Weighted clusters for a compass-type model on the line graph of the simple cubic lattice, K = (−1, −1, −1)

Spins 1/2 with Pauli matrices σ = (X, Y, Z) sit on the infinite line graph of the simple cubic lattice (a site on each of its bonds, with two sites joined if those bonds meet). Its 3D cell has three sites (A1 to A3), and A2(1,−1,0) is A2 shifted by (1,−1,0) cells. Each cell's 15 bonds form three symmetry classes:
class 1, K₁ = −1: x-bonds A1–A2, A1–A2(1,−1,0), A1–A3, A1–A3(0,−1,−1), A2–A3(−1,0,0), A2–A3(0,0,−1) (making a connected net)
class 2, K₂ = −1: y-bonds A1–A2(1,0,0), A1–A2(0,−1,0), A1–A3(0,−1,0), A1–A3(0,0,−1), A2–A3, A2–A3(−1,0,−1) (making sheets)
class 3, K₃ = −1: x-bonds A1–A1(0,1,0), A2–A2(1,0,0), A3–A3(0,0,1) (making chains)
H = Σ K σᵞᵢσᵞⱼ counts each bond once. Here γ is the bond's own axis. Bound the ground-state energy per site, e.

Bounds are rounded outwards (lower ones down, upper ones up). Gaps and percentages come from the printed numbers.

Let k₁, k₂, k₃ be the means of ⟨σᵞσᵞ⟩ over each class. Then e = −2k₁ − 2k₂ − k₃. A site's half of its bonds splits by axis into anticommuting sums, with norms (3, 2) at A1. Their squares add, so e ≥ −√(3² + 2²) ≥ −3.6056.

Any state bounds e from above. These repeat a unit along the given cell vectors, perhaps with commuting or disjoint gates on top, so that interval arithmetic can evaluate them on the infinite lattice.
optimized unit | repeated by | e ≤
three unentangled spins | (1,0,0) (0,1,0) (0,0,1) | −3 + 10⁻⁶
three spins with 15 commuting gates exp(−iθSᶻSᶻ), one a bond, in local axes | (1,0,0) (0,1,0) (0,0,1) | −3.0899
one 12-site cluster | (1,1,−2) (1,0,1) (0,1,1) | −3.0525
one 12-site cluster joined by three 4-site gates | (2,−1,−1) (1,0,1) (0,1,−1) | −3.0747

For Anderson's cluster bound, spread one cell's total couplings, −6 for k₁, −6 for k₂ and −3 for k₃, over the matching terms in a cluster, to make an operator W. Averaged over its symmetry copies, ⟨W⟩ = 3e in the ground state, so e ≥ λ/3 for its lowest eigenvalue λ. The weights can be tuned, and other terms added with weights that cancel over equivalent places, since neither changes that average. These are six of 50 clusters tried with tuned weights, each the best trade-off of bound and simplicity in its size range, except IV, picked as a weaker contrast:
I, a 5-site simplex: A1, A2, A3, A1(0,1,0), A3(0,0,−1)
II, a square with three of its 16 neighbours: A1, A2, A1(−1,0,0), A2(0,−1,0), A3(−1,−1,−1), A3(−1,−1,0), A1(−1,−1,0)
III, a square with five of its 16 neighbours: A1, A2, A1(−1,0,0), A2(0,−1,0), A3(−1,−1,−1), A3(−1,−1,0), A1(−1,−1,0), A2(−1,−1,0), A3(−1,0,−1)
IV, a class-2 triangle with six of its 18 neighbours: A1, A2(1,0,0), A3(0,0,−1), A2, A3, A1(0,1,0), A1(0,−1,0), A2(2,0,0), A3(0,0,−2)
V, a 5-site simplex with six of its 26 neighbours: A1, A2, A3, A1(0,1,0), A3(0,0,−1), A2(1,0,0), A2(−1,0,0), A1(−1,0,0), A3(−1,0,−1), A2(0,−1,0), A2(0,0,−1)
VI, a class-3 bond with twelve of its 14 neighbours: A1, A1(0,1,0), A2, A3, A2(1,0,0), A3(0,0,−1), A2(0,−1,0), A3(0,−1,0), A2(1,1,0), A3(0,1,−1), A2(0,1,0), A3(0,1,0), A2(1,−1,0), A3(0,−1,−1)

The table has certified lower bounds on e, with the number of free weights in brackets. The gap is from a row's best bound to the best trial state's energy, relative to that energy's magnitude, 3.0899.
cluster | sites | bonds by class | equal weights | tuned weights | added pair terms | added four-site terms | gap | seconds
I | 5 | 4+4+2 | −3.3028 | −3.2888 (3) | −3.2140 (9) | −3.2140 (24) | 4.0% | <0.1
II | 7 | 5+6+2 | −3.2338 | −3.1947 (10) | −3.1643 (39) | not run | 2.4% | 0.5
III | 9 | 7+10+3 | −3.2362 | −3.1423 (17) | −3.1181 (84) | not run | 0.91% | 14
IV | 9 | 6+6+6 | −3.2361 | −3.2140 (2) | −3.2140 (6) | −3.2140 (30) | 4.0% | 0.3
V | 11 | 10+11+4 | −3.1851 | −3.1308 (12) | −3.1165 (57) | not run | 0.86% | 19
VI | 14 | 14+14+7 | −3.1938 | −3.1214 (9) | −3.1140 (33) | not run | 0.78% | 58
On VI, tuned weights close 70% of the gap from −3.1938 and added pair terms 7.1%. The 7 sites of II beat the 9 of IV by 0.0497.

Number the sites of V from 1 to 11. Each row's terms share its weight evenly.
for | terms | equal weight | mean in a ground state of that W | tuned weight
k₁ | 1–2, 2–5 | −1.2 | 0.891 | −5.18
k₁ | 1–3, 4–5 | −1.2 | 0.914 | −1.25
k₁ | 3–6, 4–6 | −1.2 | 0.937 | 0.63
k₁ | 7–8, 7–9 | −1.2 | 0.948 | −0.04
k₁ | 8–10, 9–11 | −1.2 | 0.921 | −0.16
k₂ | 1–5 | −6/11 | 0.207 | −0.88
k₂ | 1–6, 5–6 | −12/11 | 0.202 | −0.98
k₂ | 1–10, 5–11 | −12/11 | 0.239 | −0.98
k₂ | 2–3, 2–4 | −12/11 | 0.172 | −1.64
k₂ | 2–8, 2–9 | −12/11 | 0.202 | −1.5
k₂ | 3–4 | −6/11 | 0.196 | −0.11
k₂ | 8–9 | −6/11 | 0.274 | 0.09
k₃ | 1–4, 3–5 | −1.5 | 0.914 | −1.29
k₃ | 2–6 | −0.75 | 0.914 | −1.61
k₃ | 2–7 | −0.75 | 0.943 | −0.1
Equal weights let k₂ be 0.172 on 2–3 but 0.274 on the equivalent 8–9. Tuning gives these two terms the weights −0.82 and 0.090, and both means become 0.166 in a mixture of the tuned W's lowest states. With these rounded weights, interval Cholesky factorization proves W ≥ −9.3925, so e ≥ −3.1309. The table's −3.1308 comes from a separate certificate, with the weights tuned to seven decimals.

That optimum still tells apart operators that the lattice makes equivalent. Added terms equalize the set below, the best of up to four tried, using six of the 45 further free weights.
added terms | mean beforehand | weight
X₁X₅ | 0.951 | 1.37
X₁X₆, X₅X₆ | 0.951 | 1.73
X₁X₁₀, X₅X₁₁ | 0.915 | 0.35
X₂X₃, X₂X₄ | 0.942 | −1.63
X₂X₉, X₂X₈ | 0.910 | −2.25
X₃X₄ | 0.946 | 0.13
X₈X₉ | 0.932 | 0.3
The 15 earlier weights are now −6.02, −0.43, −0.17, 1.07, −0.45, −0.43, −0.55, −0.19, −2.49, −2.23, −0.07, −0.04, 0.1, −2, −1.1. With this rounding, W ≥ −9.3592, so e ≥ −3.1198, a gain of 0.0111. The table's −3.1165 comes from a separate certificate, with all 57 free weights tuned to seven decimals.

The best lower bound is the table's entry for VI with added pair terms, whose certificate isn't printed. So −3.1140 ≤ e ≤ −3.0899, which is 0.0899 to 0.1140 below the unentangled state's −3.
uncertified mean | optimum of cluster VI | best trial state | difference × coefficient in e
k₁ | 0.9459 | 0.9680 | −0.0442
k₂ | 0.1378 | 0.0930 | 0.0896
k₃ | 0.9465 | 0.9680 | −0.0215
The last column adds up to 0.0239, which differs from cluster VI's gap of 0.0241 owing to rounding.

Retuning cluster V, without added terms, at other values of K₃ gives these bounds, beside its uncertified means:
K₃ | e ≥ | k₁ | k₂ | k₃
−1.75 | −3.8456 | 0.97 | 0.11 | 0.97
−1.5 | −3.6048 | 0.96 | 0.12 | 0.96
−1.25 | −3.3662 | 0.95 | 0.14 | 0.95
−0.75 | −2.9005 | 0.91 | 0.20 | 0.91
−0.5 | −2.6794 | 0.86 | 0.26 | 0.86
0 | −2.3335 | 0.51 | 0.65 | 0.39
Used as a trial state at another K₃, the original ground state has energy e + (k₃)(K₃ + 1), which can't be below that row's bound. Since e ≤ −3.0899, K₃ = −0.5 gives k₃ ≥ (−2.6794 + 3.0899)/0.5 ≥ 0.821.